Twelve spin-polarized electrons on Haldane's sphere at 2l = 21 with Coulomb repulsion in the n = 1 level

N = 12 spin-polarized electrons share the 22 orbitals of one Landau level on a sphere, a finite shell with l = 21/2. That is the value 2l = (5/3) N + 1 of Jain's ν = 3/5 state. With n_m the number of pairs of angular momentum 2l − m (m odd), and Haldane's pseudopotentials V_m as coefficients,
H = 0.4716 n₁ + 0.3711 n₃ + 0.28 n₅ + 0.2397 n₇ + 0.2161 n₉ + 0.2007 n₁₁ + 0.1903 n₁₃ + 0.1831 n₁₅ + 0.1783 n₁₇ + 0.1755 n₁₉ + 0.1743 n₂₁.
These are the rounded values for 1/r (in units of e²/εℓ) in the n = 1 Landau level, with r the chord in magnetic lengths ℓ and radius √(19/2). There is no neutralizing background. Bound the ground-state energy E.

Bounds are rounded outwards (lower ones down, upper ones up), and the certificate's constant down. Gaps come from the printed numbers.

The 11 numbers n_m ≥ 0 sum to 66. Spread evenly over the pair states they give 19.185, the mean energy of all 646,646 states. The occupations 1100000111111110000011 of the L_z orbitals give E ≤ 18.571. An unrestricted determinant (0.2 s) gives E ≤ 18.541. The best vector in 16,660 occupation states (2 s) gives E ≤ 18.384. Gaps to the best upper bound are given as shares of the 0.801 gained below that mean.

Minimizing ⟨H⟩ over mean n_m, under conditions that every state obeys, bounds E from below. The rank-k density multipole has the square G_k = 12 + 2 Σ R_k(m) n_m ≥ 0, where the 6j symbol in R_k(m) = 22(−1)^m{21/2 21/2 21−m; 21/2 21/2 k} makes it a polynomial in x = (21 − m)(22 − m)/241.5 − 1: R₁ = x, R₂ = (483 x² + 2 x − 161)/320. The ten holes form h_m = n_m − (1/11) w_m ≥ 0 pairs in a channel of w_m states, so n₁ ≥ 41/11, n₃ ≥ 37/11, n₅ ≥ 3 and so on.
With G₁ alone, the minimum 16.229 has n₅ = 315/31 and n₇ ≈ 55.84, where R₁ ≈ 0.126, −0.130 and G₁ = 0. Dually, with rounded multipliers, every V_m ≥ 0.2601 + 0.1570 R₁, and Σ R_k n_m ≥ −6, so E ≥ 66·0.2601 − 6·0.1570 ≥ 16.224.
With G₁ and G₂ alone, the minimum 17.697 has n₁ ≈ 4.20, n₅ ≈ 46.79 and n₂₁ ≈ 15.01, where R₂ ≈ 0.326, −0.478, 1.000 and G₁ = G₂ = 0. Dually, again with rounded multipliers, every V_m ≥ 0.2941 + 0.2032 R₁ + 0.0834 R₂, so E ≥ 66·0.2941 − 6·0.2866 ≥ 17.691.
With G₁, …, G₃ alone, the minimum 18.082 has n₁ ≈ 8.82, n₅ ≈ 34.55, n₁₃ ≈ 14.56 and n₁₅ = 557/69, where R₃ ≈ −0.083, −0.198, 0.197, −0.163 and G₁ = G₂ = G₃ = 0.
With G₁, …, G₆ alone, the minimum 18.092 has n₁ ≈ 9.08, n₅ ≈ 33.32, n₁₁ ≈ 4.70, n₁₃ ≈ 15.26 and n₂₁ ≈ 3.65, where R₆ ≈ −0.432, −0.168, 0.308, −0.103, 1.000 and G₁ = G₂ = G₃ = G₆ = 0.
Each row gives the bound, and the multipole that its minimum violates most, both from unrounded n_m.
conditions | E ≥ | gap | worst multipole | time
G_k, k ≤ 1 | 16.229 | 269% | G₂ = −51 | <1 ms
G_k, k ≤ 2 | 17.697 | 86% | G₇ = −49 | <1 ms
G_k, k ≤ 3 | 18.082 | 38% | G₆ = −17 | <1 ms
G_k, k ≤ 4 | 18.082 | 38% | G₆ = −17 | 1 ms
G_k, k ≤ 5 | 18.082 | 38% | G₆ = −17 | 1 ms
G_k, k ≤ 6 | 18.092 | 36% | G₇ = −30 | 1 ms
G_k, k ≤ 8 | 18.136 | 31% | G₁₃ = −8.0 | 3 ms
G_k, k ≤ 10 | 18.136 | 31% | G₁₃ = −8.0 | 4 ms
G_k, k ≤ 12 | 18.139 | 31% | G₁₃ = −8.0 | 3 ms
G_k, k ≤ 16 | 18.154 | 29% | all ≥ 0 | 5 ms
all G_k, holes | 18.178 | 26% | all ≥ 0 | 7 ms
Onsager's choice, subtracting the potential's own multipole expansion, gives 17.156 (gap 153%).

A rounded certificate for the full linear program subtracts
0.0976 G₁ + 0.0434 G₂ + 0.0106 G₃ + 0.0015 G₆ + 0.0012 G₇ + 0.0004 G₁₂ + 0.0005 G₁₃ + 0.0162 h₃ + 0.0007 h₁₃ + 0.0007 h₂₁
from H, leaving the constant −1.80677 and pair energies ≥ 0.30273. So E ≥ 66·0.30273 − 1.80677 ≥ 18.173. The best trial state's excess of 0.211 over that sits, by unrounded values, in h₃ (47%), G₃ (22%), G₂ (17%), G₆ (5%) and G₇ (4%), with the other 5% in smaller terms. The unrounded certificate, which isn't printed, proves the stronger 18.178.

For cubic O, O†O + OO† has no three-body part, so it constrains the n_m too. Its positivity for O = a†a†a† (T1: 27 blocks up to 4×4, 50 ms) gives 18.287 (gap 12%). Adding O = a†a†a (T2: 31 blocks up to 11×11, 0.1 s) gives 18.333 (gap 6.4%). In all, 18.333 ≤ E ≤ 18.384, with the lower bound from the run with T2, whose own certificate isn't printed.

The mean n_m for m ≤ 19 at each optimum, and the structure factor from all the unrounded n_m (uncertified):
m | x | spread evenly | linear program | + T1, T2 | best trial
1 | 0.74 | 11.71 | 9.17 | 8.84 | 8.38
3 | 0.42 | 10.57 | 3.36 | 7.45 | 9.41
5 | 0.13 | 9.43 | 21.22 | 14.41 | 12.56
7 | −0.13 | 8.29 | 8.76 | 10.57 | 10.01
9 | −0.35 | 7.14 | 7.02 | 7.19 | 7.21
11 | −0.54 | 6.00 | 4.17 | 4.52 | 5.40
13 | −0.70 | 4.86 | 1.55 | 3.43 | 4.16
15 | −0.83 | 3.71 | 1.93 | 3.46 | 3.50
17 | −0.92 | 2.57 | 5.60 | 3.33 | 2.96
19 | −0.98 | 1.43 | 3.13 | 2.30 | 1.98
G_k/12 for k = 1, …, 12, linear program: 0, 0, 0, 2.20, 0.43, 0, 0, 0.39, 1.75, 1.07, 0.83, 0.
+ T1, T2: 0.00, 0.07, 0.29, 1.50, 0.48, 0.32, 0.42, 0.66, 0.85, 0.80, 0.59, 0.40.
Best trial: 0.00, 0.07, 0.37, 1.17, 0.62, 0.55, 0.52, 0.66, 0.69, 0.63, 0.53, 0.43.

Adding ⟨H⟩ ≤ 18.384 and extremizing each quantity proves that every ground state has 7.43 ≤ ⟨n₁⟩ ≤ 10.28, 5.87 ≤ ⟨n₃⟩ ≤ 11.38, 8.85 ≤ ⟨G₄⟩ ≤ 20.11 and G₁ ≤ 0.542. As L(L + 1) = 120.75 G₁, its angular momentum is L ≤ 7, out of a possible 60.